Entropy of a four-state model with exclusions on the square lattice

Each site of the infinite square lattice is in one of the states a, b, c, d. Nearest neighbours may not form the pairs ad, bd or cc, in either order. All allowed configurations have weight 1. Bound κ = lim Z^(1/N), where Z sums these weights on a rectangle of N sites with free boundaries. The entropy per site is ln κ.

Bounds are rounded outwards (lower ones down, upper ones up), and the gaps between them come from the printed numbers.

Let λₙ and μₙ be the growth factors of Z per row on an open strip and on a cylinder, with rows of n sites. Building Z column by column instead uses a matrix S that is symmetric, because the weights are mirror symmetric. Rayleigh's principle for S, with half of a strip as trial vector, gives κ^(n−m) ≥ λₙ/λₘ for odd m < n, and tr Sⁿ gives κⁿ ≤ μₙ for even n (Calkin–Wilf).

Each growth factor is the top eigenvalue of a transfer matrix T. Rows equivalent under spatial symmetry or exchanging a with b form one class, as do those joined by a slash, which continue alike. Entry (i, j) sums the weights of all rows of class j that can follow one of class i. Rows that are forbidden, or that nothing can follow, are left out.

Strip of 1, on a, c, d: T = [2 1 0; 2 0 1; 0 1 1] has the characteristic factor x³ − 3x² − x + 4, so λ₁ ≈ 2.8608.
Strip of 2, on aa/ab, ac, cd, dd: T = [4 4 0 0; 4 2 1 0; 0 2 1 1; 0 0 2 1] has the characteristic factor x³ − 8x² + x + 32, so λ₂ ≈ 7.2540. Closing it changes nothing, so μ₂ = λ₂.
Strip of 3, on aaa/aab/aba, aac/abc, aca/acb, acd, cac, cdc, cdd, dcd, ddd: T = [8 8 4 0 2 0 0 0 0; 8 4 4 2 0 0 0 0 0; 8 8 0 0 2 1 0 0 0; 0 4 0 0 2 1 1 0 0; 8 0 4 4 0 0 0 1 0; 0 0 4 4 0 0 0 1 1; 0 0 0 2 0 0 1 1 1; 0 0 0 0 2 1 2 0 1; 0 0 0 0 0 1 2 1 1] maps (235, 186, 196, 59, 154, 55, 8, 20, 5) to (4460, 3526, 3731, 1115, 2920, 1045, 151, 384, 96), so 151/8 ≤ λ₃ ≤ 96/5. Numerically, λ₃ ≈ 18.980.
Cylinder of 3, on aaa/aab, aac/abc, cdd, ddd: T = [8 12 0 0; 8 8 0 0; 0 0 2 1; 0 0 3 1] has the characteristic factor x² − 16x − 32, so μ₃ = 8 + 4√6 ≈ 17.798.
Strip of 4, on aaaa/aaab/aaba/aabb/abab/abba, aaac/aabc/abac/abbc, aaca/aacb/abca/abcb, aacd/abcd, acac/acbc, acdc, acdd, caac/cabc, cacd, cdcd, cddc, cddd, dcdd, dddd: T = [16 16 16 0 8 0 0 4 0 0 0 0 0 0; 16 8 16 4 4 0 0 0 2 0 0 0 0 0; 16 16 8 0 4 2 0 4 0 0 0 0 0 0; 0 8 0 0 4 2 2 4 0 0 0 0 0 0; 16 8 8 4 4 2 0 0 2 1 0 0 0 0; 0 0 8 4 4 2 0 0 2 1 0 1 0 0; 0 0 0 4 0 0 0 0 2 1 1 1 0 0; 16 0 16 8 0 0 0 0 0 0 0 0 0 0; 0 8 0 0 4 2 2 0 2 1 0 0 1 0; 0 0 0 0 4 2 2 0 2 1 0 1 1 1; 0 0 0 0 0 0 4 0 0 0 0 0 2 1; 0 0 0 0 0 2 2 0 0 1 0 1 2 1; 0 0 0 0 0 0 0 0 2 1 1 2 1 1; 0 0 0 0 0 0 0 0 0 2 1 2 2 1], so λ₄ ≈ 49.779.
Cylinder of 4, on aaaa/aaab/aabb/abab, aaac/aabc/abac, acac/acbc, acdc, cdcd, cddd, dddd: T = [16 32 8 0 0 0 0; 16 24 4 2 0 0 0; 16 16 4 4 1 0 0; 0 8 4 4 1 1 0; 0 0 4 4 1 2 1; 0 0 0 2 1 3 1; 0 0 0 0 2 4 1], so μ₄ ≈ 47.558.

Each eigenvalue lies between a Rayleigh quotient and the largest ratio (Tv)ᵢ/vᵢ of a positive vector (Collatz–Wielandt), and what follows uses those enclosures unrounded, or the exact values. The table takes the best m, and gives the least gap so far in ln κ over the entropy, Δ ≈ 0.964 per site. The time at n = 5 includes finding μ₅.
n | m | κ ≥ | κ ≤ | gap/Δ | time
2 | 1 | 2.5356 | 2.6934 | 6.3% | <0.01 s
3 | 1 | 2.5757 | – | 4.6% | <0.01 s
4 | 3 | 2.6227 | 2.6261 | 0.13% | <0.01 s
5 | 3 | 2.6230 | – | 0.12% | 0.01 s
6 | 5 | 2.62338 | 2.62356 | 0.0071% | 0.06 s
7 | 5 | 2.62338 | – | 0.0071% | 0.06 s
8 | 7 | 2.623390 | 2.623404 | 0.00055% | 2 s
9 | 7 | 2.623390 | – | 0.00055% | 2 s

Parity matters here: μ₃^(1/3) = 2.611 is below κ.

Altogether 2.623390 ≤ κ ≤ 2.623404, so 0.9644673 ≤ ln κ ≤ 0.9644728. With activities exp(∓0.005) for state c, μ₈ gives κ ≤ 2.621102 and κ ≤ 2.625714. By convexity, with κ ≥ 2.623390, its share ρ of the sites obeys 0.1745 ≤ ρ ≤ 0.1771.